14 strictly correlated electrons in a power-law dot

In the continuous plane, 14 electrons have a density ρ ∝ (1 + r²/4)⁻⁴. Pairs at distance d repel with w = 1/d − 1/√(d² + 4). V is the least mean repulsion of any plan, a joint distribution of the 14 positions with density ρ.

Bounds on V are rounded outwards (lower ones down, upper ones up), and percentages come from the printed numbers unless stated otherwise.

A first bound uses only ∫r²ρ = 14·2 = 28. As Σ_{i<j} d² = 14Σ|r_i|² − |Σr_i|², the mean d² of the 91 pairs is at most (2/13)·28 ≈ 4.31, and since w is falling and convex in d², V is at least 91 times w at that d²: V ≥ 12.2.

Upper bounds. The mean number N(r) within r is 1, 2, … at r = 0.316, 0.459, 0.579, 0.689, 0.797, 0.906, 1.02, 1.14, 1.28, 1.44, 1.64, 1.91, 2.37. Cut ρ into 2800 thin annuli of equal weight, deal them into 200 equally likely configurations, optimize each one's angles and rotate it at random. Placing electrons at N(r) = t, 1 + t, 2 + t, … for 0 < t < 1 gives V ≤ 31.901, the zigzag t, 2 − t, 2 + t, 4 − t, 4 + t, … gives 31.783, and annealing the deal gives 31.718 (19 s).

Lower bounds. Suppose w ≥ g = u(r) + u(r′) + Σ_{l≤L} K_l(r, r′) cos lθ at all radii and mutual angles θ, where each kernel K_l is positive semidefinite. Summed over all pairs and self-pairs, its term is a sum of squared multipole moments, which average at least those of ρ (zero for l > 0). So V ≥ 13∫ρu + ½∬ρρK₀ − ½Σ∫ρK_l(r, r). A semidefinite program finds g in 20 radial splines, and interval arithmetic checks it everywhere, lowering it slightly where needed. Gaps to the best plan are relative to its repulsion:
L | unknowns | V ≥ | gap | time | g at r = r′ = 1
0 | 210 | 16.960 | 47% | 6 s | 0.146
1 | 420 | 25.914 | 18% | 12 s | 0.294 + 0.221 cos θ
2 | 630 | 29.604 | 6.7% | 15 s | 0.404 + 0.386 cos θ + 0.128 cos 2θ
3 | 840 | 31.042 | 2.1% | 20 s | 0.479 + 0.499 cos θ + 0.215 cos 2θ + 0.068 cos 3θ
4 | 1050 | 31.518 | 0.63% | 26 s | 0.526 + 0.573 cos θ + 0.271 cos 2θ + 0.111 cos 3θ + 0.033 cos 4θ
6 | 1470 | 31.654 | 0.20% | 39 s | 0.560 + 0.628 cos θ + 0.317 cos 2θ + 0.147 cos 3θ + 0.058 cos 4θ + 0.018 cos 5θ + 0.003 cos 6θ
8 | 1890 | 31.657 | 0.19% | 57 s | 0.559 + 0.627 cos θ + 0.316 cos 2θ + 0.146 cos 3θ + 0.058 cos 4θ + 0.017 cos 5θ + 0.002 cos 6θ
Terms of g under 0.0005 in size are left out.

So 31.657 ≤ V ≤ 31.718. What follows is uncertified. In the best plan, multipole fluctuations account for 5% of the unrounded gap (l = 0), 18% (l = 1), 5% (l = 2), 2% (l = 3) and 2% (l = 6). The rest is any other l, w − g on the plan's pairs, and discretization.

The bound's derivative approximates the Kantorovich potential v = δV/δρ; a trap −v would balance the repulsion. The last three columns are averages over the best plan, for an electron at r and for the count within r:
r | N(r) | ρ | v − v(3.5) | outward force | distance to nearest neighbour | count's variance
0.14 | 0.20 | 3.3 | 8.87 | 1.9 | 0.63 | 0.2
0.24 | 0.59 | 3.2 | 8.65 | 3.1 | 0.61 | 0.2
0.46 | 2.01 | 2.7 | 7.83 | 4.8 | 0.58 | 0.6
0.63 | 3.46 | 2.3 | 6.99 | 5.3 | 0.62 | 0.3
0.78 | 4.85 | 1.9 | 6.19 | 5.4 | 0.66 | 0.8
0.94 | 6.31 | 1.5 | 5.32 | 5.2 | 0.73 | 0.5
1.1 | 7.66 | 1.2 | 4.50 | 4.8 | 0.78 | 0.6
1.3 | 9.14 | 0.82 | 3.58 | 4.2 | 0.85 | 0.7
1.5 | 10.33 | 0.56 | 2.81 | 3.5 | 0.93 | 0.2
1.9 | 11.97 | 0.26 | 1.68 | 2.3 | 1.1 | 0.6
2.7 | 13.38 | 0.053 | 0.503 | 0.94 | 1.7 | 0.2
3.5 | 13.79 | 0.012 | 0 | 0.42 | 2.4 | 0.2

How closely the rounded series for g follow w at r = r′ = 1:
θ | w | L = 1 | L = 2 | L = 4 | L = 8
15° | 3.335 | 0.507 | 0.888 | 1.409 | 1.575
30° | 1.448 | 0.485 | 0.802 | 1.141 | 1.214
45° | 0.840 | 0.450 | 0.677 | 0.820 | 0.829
60° | 0.553 | 0.405 | 0.533 | 0.550 | 0.550
75° | 0.394 | 0.351 | 0.393 | 0.378 | 0.390
90° | 0.299 | 0.294 | 0.276 | 0.288 | 0.299
105° | 0.239 | 0.237 | 0.193 | 0.238 | 0.239
120° | 0.199 | 0.184 | 0.147 | 0.199 | 0.198
150° | 0.158 | 0.103 | 0.134 | 0.149 | 0.158
180° | 0.146 | 0.073 | 0.146 | 0.146 | 0.145

Each program's dual is a relaxed pair distribution. In any plan 14 + 2⟨Σ_{i<j} cos lθ⟩ is a mean square, but these distributions need to keep it nonnegative only for l ≤ L:
l | L = 1 | L = 2 | L = 4 | L = 8 | plan
1 | 0.2 | 0.4 | 0.04 | 0.04 | 0.1
2 | −159 | 0.4 | 2.1 | 1.9 | 2.2
3 | 49 | −142 | 0.3 | 1.3 | 0.8
4 | 170 | 67 | 8 | 5 | 4
5 | −40 | 20 | −79 | 12 | 15
6 | −115 | 128 | 82 | 1.3 | 6